Counting the bound states of a deep Gaussian cluster potential with Coulomb repulsion

In the continuum in three dimensions, H = −10.4∇² + V(r), in MeV and fm, with V(r) = −120e^(−0.2r²) + 6 erf(0.75r)/r. For E = 0, −20 and −50, limit the number N(ℓ) of levels below E with angular momentum ℓ, and the total Σ(2ℓ + 1)N(ℓ).

Limits and their constants are rounded outwards to the digits shown (lower ones down, upper ones up), before being turned into whole counts. The tables' limits and the percentages come from the printed numbers.

In t = ln r, N(ℓ) counts the levels of −d²/dt² − q below −λ², where λ = ℓ + ½ and q = r²(E − V)/10.4. At E = 0, q = 15r(20r e^(−0.2r²) − erf(0.75r))/26, which peaks at r ≈ 2.2 and vanishes at 4.77. As q ≤ 19.97 ≤ 4.5², only ℓ ≤ 3 can count (Hardy). Each nodal interval needs its own share of ∫q₊^p dt, where q₊ = max(q, 0) (Bargmann for p = 1, otherwise Glaser–Martin–Grosse–Thirring):
∫q₊ dt ≈ 26.224, times 1/2, gives N ≤ 13.12/λ
∫q₊² dt ≈ 359.12, times 3/16, gives N ≤ 67.34/λ³
∫q₊⁴ dt ≈ 99593, times 945/8192, gives N ≤ 11490/λ⁷
Solvable wells in t, with y ∝ r^b, give both limits. Morse's c + A(2y − y²) has ⌈(√A − √(λ² − c))/|b| − ½⌉ levels. Pöschl and Teller's c + Ay/(1 + y)² has ⌈(√(A + b²/4) − 2√(λ² − c))/b − ½⌉ levels. A negative count means none. Interval arithmetic proves:
(a) Aimed at ℓ = 2, y = (r/2.2)^(3/4) allows q ≥ −29.69 + 48(2y − y²), so N ≥ ⌈8.737 − 4√(λ² + 29.69)/3⌉.
(b) Aimed at ℓ = 0, y = (r/2.4)^(3/2) allows q ≥ −0.82 + 19(2y − y²), so N ≥ ⌈2.405 − 2√(λ² + 0.82)/3⌉.
(c) Aimed at ℓ = 2, y = (r/2)³ allows q ≤ 1.76 + 80y/(1 + y)², so N ≤ ⌈2.524 − 2√(λ² − 1.76)/3⌉ for λ² > 1.76.
(d) Aimed at ℓ = 0, y = (r/1.9)^(5/2) allows q ≤ 0.14 + 88y/(1 + y)², so N ≤ ⌈3.286 − 4√(λ² − 0.14)/5⌉.
The table has the three integral limits that depend on λ, which are to be rounded down, and the lettered ones, which are to be rounded up. Then come the range that all the limits prove, and the true N from a validated node count.
ℓ | p=1 | p=2 | p=4 | (a) | (b) | (c) | (d) | proved | N
0 | 26.3 | 539 | 1480000 | 1.44 | 1.71 | none | 3.03 | 2–4 | 3
1 | 8.75 | 19.96 | 673 | 1.20 | 1.23 | 2.06 | 2.13 | 2–3 | 2
2 | 5.25 | 4.31 | 18.9 | 0.74 | 0.63 | 1.12 | 1.31 | 1–2 | 1
3 | 3.75 | 1.58 | 1.79 | 0.10 | −0.01 | 0.37 | 0.51 | 1 | 1
The total, 21, is bracketed by 2 + 6 + 5 + 7 = 20 and 4 + 9 + 10 + 7 = 30. For ℓ ≤ 3, Bargmann alone allows 96, and all the integrals 77. Numerically, as λ rises from ½, N drops at λ ≈ 0.650, 2.293 and 3.785. These have Σλ ≈ 6.728 and Σλ³ ≈ 66.556, which are 51% and 99% of their Lieb–Thirring limits, 13.12 and 67.34.

At E = −20, q = 5r(−10r − 3 erf(0.75r) + 60r e^(−0.2r²))/26, which peaks at r ≈ 1.8 and vanishes at 2.91. As q ≤ 12.35 ≤ 4.5², only ℓ ≤ 3 can count. The integrals are about 14.155, 119.33 and 12662, so N ≤ 7.078/λ, 22.38/λ³ and 1461/λ⁷.
(a) Aimed at ℓ = 2, y = (r/1.8)^(5/4) allows q ≥ −6.9 + 19(2y − y²), so N ≥ ⌈2.987 − 4√(λ² + 6.9)/5⌉.
(b) Aimed at ℓ = 0, y = (r/1.8)^(3/2) allows q ≥ −1.17 + 12(2y − y²), so N ≥ ⌈1.809 − 2√(λ² + 1.17)/3⌉.
(c) Aimed at ℓ = 2, y = (r/1.7)⁴ allows q ≤ 3.54 + 37.6y/(1 + y)², so N ≤ ⌈1.113 − √(λ² − 3.54)/2⌉ for λ² > 3.54.
(d) Aimed at ℓ = 0, y = (r/1.6)^(5/2) allows q ≤ 0.08 + 52y/(1 + y)², so N ≤ ⌈2.428 − 4√(λ² − 0.08)/5⌉.
ℓ | p=1 | p=2 | p=4 | (a) | (b) | (c) | (d) | proved | N
0 | 14.2 | 180 | 188000 | 0.84 | 1.01 | none | 2.10 | 2–3 | 2
1 | 4.72 | 6.64 | 85.6 | 0.56 | 0.57 | none | 1.25 | 1–2 | 1
2 | 2.84 | 1.44 | 2.40 | 0.08 | −0.01 | 0.29 | 0.45 | 1 | 1
3 | 2.03 | 0.53 | 0.23 | −0.52 | −0.64 | −0.36 | −0.36 | 0 | 0
The total, 10, is bracketed by 2 + 3 + 5 = 10 and 3 + 6 + 5 = 14.

At E = −50, q = 5r(−25r − 3 erf(0.75r) + 60r e^(−0.2r²))/26, which peaks at r ≈ 1.4 and vanishes at 2.02. As q ≤ 5.19 ≤ 2.5², only ℓ ≤ 1 can count. The integrals are about 5.5453, 19.410 and 360.59, so N ≤ 2.773/λ, 3.640/λ³ and 41.60/λ⁷.
(a) Aimed at ℓ = 0, y = (r/1.4)² allows q ≥ 5(2y − y²), so N ≥ ⌈0.618 − λ/2⌉.
(b) Aimed at ℓ = 1, y = (r/1.2)⁴ allows q ≤ 0.91 + 20y/(1 + y)², so N ≤ ⌈0.725 − √(λ² − 0.91)/2⌉ for λ² > 0.91.
(c) Aimed at ℓ = 0, y = (r/1.1)³ allows q ≤ 0.11 + 24.4y/(1 + y)², so N ≤ ⌈1.221 − 2√(λ² − 0.11)/3⌉.
ℓ | p=1 | p=2 | p=4 | (a) | (b) | (c) | proved | N
0 | 5.55 | 29.2 | 5330 | 0.36 | none | 0.98 | 1 | 1
1 | 1.85 | 1.08 | 2.44 | −0.14 | 0.15 | 0.25 | 0–1 | 0
The total, 1, is bracketed by 1 and 1 + 3 = 4.